From D towards DQG, one inequality at a time: HNNH⁺ with its H1–N1–N2–H2 dihedral at 150°, (5e, 4o)

The model geometry is planar C2h, with these bond lengths in Å: N1–N2 1.16; N1–H1, N2–H2 1.05. Angle: H1–N1–N2 126°. Dihedral: H1–N1–N2–H2 180°. From there the two halves turn rigidly about N1–N2, until the dihedral H1–N1–N2–H2 is 150°. H is the Coulomb Hamiltonian of 5 electrons in the 4 natural orbitals of a ²A CASSCF/cc-pVDZ solution, with 5 inner orbitals (3 a, 2 b) kept full. This finite model is defined by its integrals in double precision, and its lower bounds say nothing about the continuum.

Orbitals (C2 labels; main atomic weights):
1 (b): π(N1–N2); N 2p 82%, N 2s 18%
2 (a): π(N1–N2); N 2p 99%
3 (a): π*(N1–N2); N 2p 82%, N 2s 11%
4 (b): π*(N1–N2); N 2p 99%

The determinant Φ with occupations |2210⟩ and unpaired spins up lies at −109.6741 hartree. E is H's lowest doublet eigenvalue, in millihartree (mEh) from there, and −E will be called the correlation energy. Starting from the D lower bound, how much does each short violated inequality of type Q or G buy?

Energy bounds are rounded outwards (lower ones down, upper ones up). The gaps and percentages that follow come from the printed numbers.

⟨H⟩ is linear in the one- and two-electron density matrices (the moments), so its minimum under conditions that every state obeys is a lower bound, here certified in interval arithmetic. The minimizing moments are called the optimum. With annihilators a, occupations n = a†a and their total N, ⟨B†B⟩ ≥ 0 for any linear combination B of monomials aa (D), a†a† (Q) or a†a (G). With S_z = S = 1/2, the sum rules are ⟨X(N↑ − 3)⟩ = ⟨X(N↓ − 2)⟩ = ⟨XS₊⟩ = 0 for X = 1 or a†a.

Full CI (10 ²A functions) gives a state Ψ with the leading weights |2210⟩ 0.940, |2012⟩ 0.029, |1121⟩ 0.028, |0212⟩ 0.0017, |1211⟩ 0.00060 and occupations 1.968, 1.913, 1.028, 0.091. Ψ proves E ≤ −66.99 and is numerically exact, so a lower bound's gap to that is its own slack. D gives E ≥ −1084.3, a gap of 1519% of the correlation energy, and DQG gives E ≥ −69.89 (4.3%, in 0.03 s). Each step below finds a few monomials that expose a violation in the last optimum, imposes the condition on all their combinations (a small block of its matrix), and minimizes again. Progress is given as a share of the way from D to DQG. Moments are uncertified, and those of the D optimum include the occupations 2.151, 1.403, 1.097, 0.349.

Step 1. The optimum violates G on orbitals 1, 2 [π(N1–N2)]. Take B₁ = a†₁↓a₂↓ and B₂ = a†₂↑a₁↑.
rounded mean of | Ψ | D
B₁†B₁ = (1−n₁↓)n₂↓ = n₂↓ − n₁↓n₂↓ | 0.020 | 0.021
B₂†B₂ = n₁↑(1−n₂↑) = n₁↑ − n₁↑n₂↑ | 0.047 | −0.362
B₁†B₂ = a†₂↓a₁↓a†₂↑a₁↑ = a†₂↑a†₂↓a₁↓a₁↑ | 0.007 | −1.127
The last column's −0.362 for B₂ is already impossible, and the cross term makes it worse. For B = B₁ + B₂, ⟨B†B⟩ = 0.021 − 0.362 − 2×1.127 = −2.595, against 0.081 in Ψ. Then E ≥ −1046.6, up by 37.7, and 3.7% of the way.

Step 2. The optimum violates G on orbitals 1, 2 [π(N1–N2)] and 3 [π*(N1–N2)]. Take B₁ = a†₂↑a₁↑ and B₂ = a†₃↑a₁↑.
rounded mean of | Ψ | after step 1
B₁†B₁ = n₁↑(1−n₂↑) = n₁↑ − n₁↑n₂↑ | 0.047 | 0.124
B₂†B₂ = n₁↑(1−n₃↑) = n₁↑ − n₁↑n₃↑ | 0.001 | −0.124
B₁†B₂ = −n₁↑a†₃↑a₂↑ | 0.005 | 1.148
The last column's −0.124 for B₂ is already impossible, and the cross term makes it worse. For B = B₁ − B₂, ⟨B†B⟩ = 0.124 − 0.124 − 2×1.148 = −2.296, against 0.038 in Ψ. Then E ≥ −1013.2, up by 33.4, and 7.0% of the way.

Step 3. The optimum violates G on orbitals 1, 2 [π(N1–N2)]. For B = a†₁↑a₂↑, B†B = (1−n₁↑)n₂↑ = n₂↑ − n₁↑n₂↑ has the mean 0.004 in Ψ, but −0.615 in that optimum. Then E ≥ −988.2, up by 25.0, and 9.5% of the way.

Step 4. The optimum violates G on orbitals 1, 2 [π(N1–N2)] and 3 [π*(N1–N2)]. Take B₁ = a†₃↑a₁↑ and B₂ = a†₁↓a₂↓.
rounded mean of | Ψ | after step 3
B₁†B₁ = n₁↑(1−n₃↑) = n₁↑ − n₁↑n₃↑ | 0.001 | 0.198
B₂†B₂ = (1−n₁↓)n₂↓ = n₂↓ − n₁↓n₂↓ | 0.020 | 0.046
B₁†B₂ = a†₁↑a₃↑a†₁↓a₂↓ = −a†₁↑a†₁↓a₃↑a₂↓ | 0.001 | 0.844
In the last column the cross term's size exceeds the Cauchy–Schwarz limit √(0.198×0.046) = 0.095. For B = B₁ − B₂, ⟨B†B⟩ = 0.198 + 0.046 − 2×0.844 = −1.444, against 0.019 in Ψ. Then E ≥ −973.0, up by 15.2, and 11% of the way.

Step 5. The optimum violates G on orbitals 1, 2 [π(N1–N2)] and 3, 4 [π*(N1–N2)]. Take B₁ = a†₃↑a₄↑ and B₂ = a†₁↑a₂↑.
rounded mean of | Ψ | after step 4
B₁†B₁ = (1−n₃↑)n₄↑ = n₄↑ − n₃↑n₄↑ | 0.001 | 0.299
B₂†B₂ = (1−n₁↑)n₂↑ = n₂↑ − n₁↑n₂↑ | 0.004 | 0.000
B₁†B₂ = a†₄↑a₃↑a†₁↑a₂↑ = a†₁↑a†₄↑a₃↑a₂↑ | 0.000 | −0.699
In the last column B₂ has a mean square of about zero, which by Cauchy–Schwarz leaves no room for such a cross term. For B = B₁ + B₂, ⟨B†B⟩ = 0.299 + 0.000 − 2×0.699 = −1.099, against 0.005 in Ψ. Then E ≥ −949.8, up by 23.2, and 13% of the way.

Step 6. The optimum violates G on orbitals 1, 2 [π(N1–N2)] and 3, 4 [π*(N1–N2)]. Take B₁ = a†₁↓a₃↓ and B₂ = a†₄↑a₂↑.
rounded mean of | Ψ | after step 5
B₁†B₁ = (1−n₁↓)n₃↓ = n₃↓ − n₁↓n₃↓ | 0.026 | 0.124
B₂†B₂ = n₂↑(1−n₄↑) = n₂↑ − n₂↑n₄↑ | 0.949 | 0.075
B₁†B₂ = a†₃↓a₁↓a†₄↑a₂↑ = a†₃↓a†₄↑a₂↑a₁↓ | 0.129 | 1.036
In the last column the cross term's size exceeds the Cauchy–Schwarz limit √(0.124×0.075) = 0.096. For B = B₁ − B₂, ⟨B†B⟩ = 0.124 + 0.075 − 2×1.036 = −1.873, against 0.717 in Ψ. Then E ≥ −931.2, up by 18.6, and 15% of the way.

Step 7. The optimum violates G on orbitals 1, 2 [π(N1–N2)] and 3, 4 [π*(N1–N2)]. Take B₁ = a†₁↓a₃↓ and B₂ = a†₂↑a₄↑.
rounded mean of | Ψ | after step 6
B₁†B₁ = (1−n₁↓)n₃↓ = n₃↓ − n₁↓n₃↓ | 0.026 | 0.141
B₂†B₂ = (1−n₂↑)n₄↑ = n₄↑ − n₂↑n₄↑ | 0.047 | −0.245
B₁†B₂ = a†₃↓a₁↓a†₂↑a₄↑ = −a†₂↑a†₃↓a₄↑a₁↓ | −0.016 | 0.979
The last column's −0.245 for B₂ is already impossible, and the cross term makes it worse. For B = B₁ − B₂, ⟨B†B⟩ = 0.141 − 0.245 − 2×0.979 = −2.062, against 0.105 in Ψ. Then E ≥ −878.1, up by 53.1, and 20% of the way.

Step 8. The optimum violates G on orbitals 1 [π(N1–N2)] and 3 [π*(N1–N2)]. Take B₁ = a†₃↓a₁↓ and B₂ = a†₁↑a₃↑.
rounded mean of | Ψ | after step 7
B₁†B₁ = n₁↓(1−n₃↓) = n₁↓ − n₁↓n₃↓ | 0.970 | 0.558
B₂†B₂ = (1−n₁↑)n₃↑ = n₃↑ − n₁↑n₃↑ | 0.004 | −0.169
B₁†B₂ = a†₁↓a₃↓a†₁↑a₃↑ = a†₁↑a†₁↓a₃↓a₃↑ | 0.000 | −1.027
The last column's −0.169 for B₂ is already impossible, and the cross term makes it worse. For B = B₁ + B₂, ⟨B†B⟩ = 0.558 − 0.169 − 2×1.027 = −1.665, against 0.974 in Ψ. Then E ≥ −837.7, up by 40.4, and 24% of the way.

Step 9. The optimum violates Q on orbitals 1, 2 [π(N1–N2)] and 3, 4 [π*(N1–N2)]. Take B₁ = a†₃↑a†₄↑ and B₂ = a†₁↑a†₂↑.
rounded mean of | Ψ | after step 8
B₁†B₁ = (1−n₃↑)(1−n₄↑) = 1 − n₃↑ − n₄↑ + n₃↑n₄↑ | 0.000 | −0.027
B₂†B₂ = (1−n₁↑)(1−n₂↑) = 1 − n₁↑ − n₂↑ + n₁↑n₂↑ | 0.000 | −0.027
B₁†B₂ = a₄↑a₃↑a†₁↑a†₂↑ = a†₁↑a†₂↑a₄↑a₃↑ | 0.000 | 0.393
The last column's −0.027 for B₁ is already impossible, and the cross term makes it worse. For B = B₁ − B₂, ⟨B†B⟩ = −0.027 − 0.027 − 2×0.393 = −0.840, against 0.000 in Ψ. Then E ≥ −755.4, up by 82.3, and 32% of the way.

Step 10. The optimum violates G on orbitals 1, 2 [π(N1–N2)] and 3, 4 [π*(N1–N2)]. Take B₁ = a†₃↑a₄↓ and B₂ = a†₁↑a₂↓.
rounded mean of | Ψ | after step 9
B₁†B₁ = (1−n₃↑)n₄↓ = n₄↓ − n₃↑n₄↓ | 0.000 | −0.006
B₂†B₂ = (1−n₁↑)n₂↓ = n₂↓ − n₁↑n₂↓ | 0.002 | −0.113
B₁†B₂ = a†₄↓a₃↑a†₁↑a₂↓ = a†₁↑a†₄↓a₃↑a₂↓ | 0.000 | −0.411
The last column's −0.113 for B₂ is already impossible, and the cross term makes it worse. For B = B₁ + B₂, ⟨B†B⟩ = −0.006 − 0.113 − 2×0.411 = −0.941, against 0.002 in Ψ. Then E ≥ −736.0, up by 19.4, and 34% of the way.

Some later steps, taken in the same way:
step | type | the block's lowest eigenvalue | E ≥ | of the way | gap over −E
15 | G | −0.27 | −575.7 | 50% | 759%
20 | G | −0.28 | −508.5 | 57% | 659%
30 | Q | −0.28 | −289.3 | 78% | 332%
40 | Q | −0.12 | −213.7 | 86% | 219%

At step 10, withdrawing the block of step 1, 2, 3, 4, 5, 6, 7, 8, 9 or 10 would cost 9.5, 14.7, under 0.1, 12.0, 127.4, 13.9, 37.9, 61.4, 92.7 or 19.4 mEh. After step 40, the whole matrices still have an eigenvalue of −0.28 in Q and −0.51 in G.